An exciton in a spherical nanocrystal with an ionized acceptor

An electron (1) and a hole (2) have the mass ratio m₂/m₁ = 1.5. In excitonic units, without image forces, H = −0.3∇₁² − 0.2∇₂² + 1/r₁ − 1/r₂ − 1/r₁₂, in the continuum ball r < 0.5, with ψ = 0 at its wall. Enclose E, the lowest L = 0 level.

Bounds are rounded outwards (lower ones, floors and orbital energies down, and upper ones and Ritz values up). Gaps and differences come from the printed numbers.

With T₁ and T₂ the kinetic terms, 0.1T₁ + 0.1T₂ − 1/r₁₂ is hydrogen-like with 1/μ = 0.1, so it's at least −μ/2 ≥ −5.00. The rest, with 0.9T₁ and 0.9T₂, has independent particles. Their orbitals, bounded by local energies and named as in hydrogen, put floors under the first levels. The last column is an estimate from above, from the largest basis below.
level | orbitals | their energies | floor | Ritz value
1 | 1s 1s | 15.35, 1.87 | 12.22 | 15.49
2 | 2p 2p | 25.47, 10.77 | 31.24 | 36.32
3 | 1s 2s | 15.35, 22.04 | 32.39 | 38.35
4 | 2s 1s | 48.75, 1.87 | 45.62 | 52.37
5 | 3d 3d | 39.12, 20.62 | 54.74 | 62.61
Given a floor ρ under level 2, Temple's inequality is E ≥ ⟨H⟩ − variance/(ρ − ⟨H⟩) for ⟨H⟩ < ρ. Lehmann's method optimizes it, and can use any later floor that exceeds the previous level's Ritz value, as at levels 2, 4 and 5.

Let x₁, x₂ and x₁₂ be the distances in units of the radius. Trial functions are (1 − x₁)(1 − x₂) times a polynomial Q in them.
Q = 1 has, in the unit ball, ⟨−½∇₁²⟩ = 5, ⟨−½∇₂²⟩ = 5, ⟨1/x₁⟩ = 5/2, ⟨1/x₂⟩ = 5/2 and ⟨1/x₁₂⟩ = 25/14. In H these count 2.4, 1.6, 2, −2 and −2 times. So ⟨H⟩ ≈ 12.000 + 8.000 + 5.000 − 5.000 − 3.571, and E ≤ 16.43. With variance 86.59, Temple subtracts 86.59/14.81: E ≥ 10.58, which is weaker than level 1's floor.
Q = 3 + x₁ − x₂ − x₁₂ has ⟨−½∇₁²⟩ = 12650/2509, ⟨−½∇₂²⟩ = 13321/2509, ⟨1/x₁⟩ = 6052/2509, ⟨1/x₂⟩ = 7126/2509 and ⟨1/x₁₂⟩ = 15079/7527. So ⟨H⟩ ≈ 12.100 + 8.495 + 4.824 − 5.680 − 4.007, and E ≤ 15.74. With variance 40.99, Temple subtracts 40.99/15.51: E ≥ 13.08.
Q = 13 + 22x₁ − 4x₂ − 7x₁₂ − 13x₁² − 4x₁x₂ − 2x₂² − 2x₁x₁₂ + 2x₂x₁₂ + 2x₁₂² has ⟨−½∇₁²⟩ ≈ 5.00295, ⟨−½∇₂²⟩ ≈ 5.28081, ⟨1/x₁⟩ ≈ 2.31998, ⟨1/x₂⟩ ≈ 2.83677 and ⟨1/x₁₂⟩ ≈ 1.96454. So ⟨H⟩ ≈ 12.007 + 8.449 + 4.640 − 5.674 − 3.929, and E ≤ 15.50. With variance 1.756, Temple subtracts 1.756/15.75: E ≥ 15.38.

All Q up to a given degree, with gaps relative to ⟨1/r₁₂⟩ ≈ 3.93:
degree | functions | level whose floor is used | Lehmann lower | Ritz upper | relative gap | seconds, given the integrals
0 | 1 | 2 | 10.5 | 16.43 | 1.5 | 0.007
1 | 4 | 2 | 13.6 | 15.73 | 0.54 | 0.01
2 | 10 | 2 | 15.426 | 15.4926 | 0.017 | 0.01
3 | 20 | 5 | 15.4829 | 15.48653 | 9.2e-4 | 0.01
4 | 35 | 5 | 15.48590 | 15.486087 | 4.8e-5 | 0.02
5 | 56 | 5 | 15.486045 | 15.4860697 | 6.3e-6 | 0.02
7 | 120 | 5 | 15.4860659 | 15.48606807 | 5.5e-7 | 0.03
9 | 220 | 5 | 15.48606764 | 15.48606800 | 9.2e-8 | 0.07
The first of these printed bounds to beat the floor 12.22 is at degree 1.

At degree 5, keeping only some powers of x₁₂, with the best Ritz value standing for E:
powers | functions | Lehmann | Ritz | E − Lehmann | Ritz − E
0 only | 21 | 15.21 | 15.60 | 0.28 | 0.11
0, 2, 4 | 34 | 15.39 | 15.501 | 0.096 | 0.015
0, 1 | 36 | 15.471 | 15.4903 | 0.015 | 0.0042

The best function's kinetic energies are 11.99 and 8.473, and the central charge contributes 4.649 and −5.699 (uncertified). As the radius varies:
radius | lower | upper
0.3 | 48.2138 | 48.2139
0.4 | 25.7050 | 25.7051
0.5 | 15.4860 | 15.4861
0.6 | 10.0412 | 10.0413